Cutting a C₁₂H₈ non-Kekulé diradical with two squares and one hexagon into fragments: lower bounds in the Hubbard model

The molecule is C₁₂H₈, with the SMILES [CH2]C1=CC2=C3C([CH2])=CC3=C2C=C1. Its 12 carbons, numbered in that order, have one π orbital each, and the 14 bonds are 1–2–…–7, 8–9–10–11–12, 2–12, 4–10, 5–9 and 6–8. The Hamiltonian is H = −t Σ hᵢⱼ + U Σ nᵢ↑nᵢ↓, where hᵢⱼ = Σσ (c†ᵢσ cⱼσ + h.c.) hops along a bond. Here t = 1 and U = 3, so energies are in units of t.

We bound E₀, the lowest energy of this finite lattice model with 12 π electrons, using interacting pieces of at most six atoms.

Bounds are rounded outwards (lower ones down, upper ones up), unless marked “about”. Gaps and percentages come from the printed numbers.

From above, the best determinant found, with Sᶻ = 1, gives −7.703 and a Lanczos vector of spin 1 over 853,776 determinants gives E₀ ≤ −8.633, with a hopping energy of −13.3. For a lower bound, put xᵢ = nᵢ − 1 and qᵢ = xᵢ²/2. Since Σxᵢ = 0, the on-site terms equal 3Σqᵢ. If H is cut into pieces, E₀ is at least the sum of their lowest eigenvalues, each taken over all electron numbers N and spins S (Anderson's bound).

Start with the bonds. Each term is shared equally among those of the 14 pieces that contain it. Like pieces share a row.

piece | how many | N, S | energy ≥
−h₁₂ + 3q₁ + q₂ | 2 | 2, 0 | −1.2361
−h₂₃ + q₂ + (3/2)q₃ | 6 | 2, 0 | −1.4704
−h₄₅ + q₄ + q₅ | 5 | 2, 0 | −1.5616
−h₁₁,₁₂ + (3/2)(q₁₁ + q₁₂) | 1 | 2, 0 | −1.3861

So E₀ ≥ −2×1.2361 − 6×1.4704 − 5×1.5616 − 1.3861 = −20.4887. The pieces' ground states disagree: ⟨q₆⟩ is 0.138 in {6, 7} but 0.189 in {5, 6} (the trial state has 0.146). Moving a little of a term to the piece where it contributes the higher energy raises the sum.

The next table tunes the shares, then adds a free-electron piece that spans the whole graph (its minimum is −Σ|one-electron levels|), and then lets overlapping pieces trade terms Sᵢ·Sⱼ, xᵢxⱼ and longer hops that cancel in the sum. A piece that lies inside a larger one is dropped. A linking piece is a bond that those rings miss, with its neighbours if that makes at most six.

pieces | how many | atoms in each | equal | tuned | free piece | trades | gap/hopping energy | seconds
bonds | 14 | 2 | −20.49 | −20.42 | −13.31 | −13.31 | 35% | 2.4
stars (an atom and its neighbours) | 10 | 3–4 | −12.02 | −10.56 | −10.46 | −10.38 | 13% | 4.2
connected triples | 22 | 3 | −13.83 | −12.91 | −11.52 | −11.47 | 21% | 11
squares and hexagons with linking pieces | 5 | 4–6 | −11.79 | −10.79 | −10.56 | −10.39 | 13% | 6.2
connected sets of four | 33 | 4 | −13.29 | −10.25 | −10.25 | −9.95 | 9.9% | 40
bonds with all their neighbours | 10 | 4–6 | −11.42 | −9.72 | −9.72 | −9.31 | 5.1% | 49

For the bonds with all their neighbours, the three steps remove 61%, 0% and 15% of the equal shares' gap. The connected sets of four end above the squares and hexagons with linking pieces, although the latter have up to six atoms. Without the free piece, the tuned bonds do worse than simply dropping U, which gives about −15.20.

Here is a whole certificate on the bonds with all their neighbours, with the shares from the column “tuned” rounded. Three pieces are left with no terms. A piece's slack is its mean in the trial state less its bound.

piece | copies | N, S | energy ≥ | slack
−0.7(h₁₂ + h₂₃) − 0.5h₂,₁₂ − 0.2h₃₄ + 2(q₁ + q₂) + 1.9q₃ − 0.3q₄ + 0.4q₁₂ | 1 | 4, 1 or 6, 1 | −1.511 | 0.134
−0.3(h₁₂ + h₂₃) − 0.4h₂,₁₂ − 0.1h₁₁,₁₂ + q₁ + q₁₂ + 1.1q₂ + 0.2q₃ − 0.1q₁₁ | 1 | 5, 1/2 | −0.785 | 0.084
−0.1h₂,₁₂ − 0.4h₁₀,₁₁ − 0.6h₁₁,₁₂ − 0.1q₂ + 0.3q₁₀ + 1.8q₁₁ + 1.2q₁₂ | 1 | 4, 0 | −0.921 | 0.117
−0.8(h₃₄ + h₄₅ + h₄,₁₀) − 0.2(h₅₉ + h₁₀,₁₁) − 0.4h₉,₁₀ + 0.9q₃ + 3.5q₄ + q₅ + 0.3q₉ + 1.5q₁₀ − 0.2q₁₁ | 1 | 5, 1/2 or 7, 1/2 | −2.226 | 0.376
−0.1h₄₅ − 0.8h₅₆ − 0.2(h₅₉ + h₈₉) − h₆₇ − 0.7h₆₈ − 0.1(q₄ + q₉) + 1.4q₅ + 2.9q₆ + 3q₇ + 1.2q₈ | 1 | 5, 1/2 or 7, 1/2 | −1.974 | 0.112
−0.1(h₄₅ + h₄,₁₀) − 0.2h₅₆ − 0.6h₅₉ − 0.3h₆₈ − 0.8h₈₉ − 0.5h₉,₁₀ − 0.1q₄ + 0.6q₅ + 0.1q₆ + 1.8q₈ + 2.7q₉ + 0.5q₁₀ | 1 | 6, 0 | −1.707 | 0.232
−0.1(h₄,₁₀ + h₉,₁₀) − 0.4h₁₀,₁₁ − 0.3h₁₁,₁₂ + 0.1q₉ + 0.7q₁₀ + 1.5q₁₁ + 0.4q₁₂ | 1 | 5, 1/2 | −0.666 | 0.101

So E₀ ≥ −1.511 − 0.785 − 0.921 − 2.226 − 1.974 − 1.707 − 0.666 = −9.790. The slacks add up to 1.156, which is this certificate's gap up to rounding, and 33% of that lies in the piece on {3, 4, 5, 9, 10, 11}. The best entry in the table of all the cuts gives −9.31 ≤ E₀ ≤ −8.633.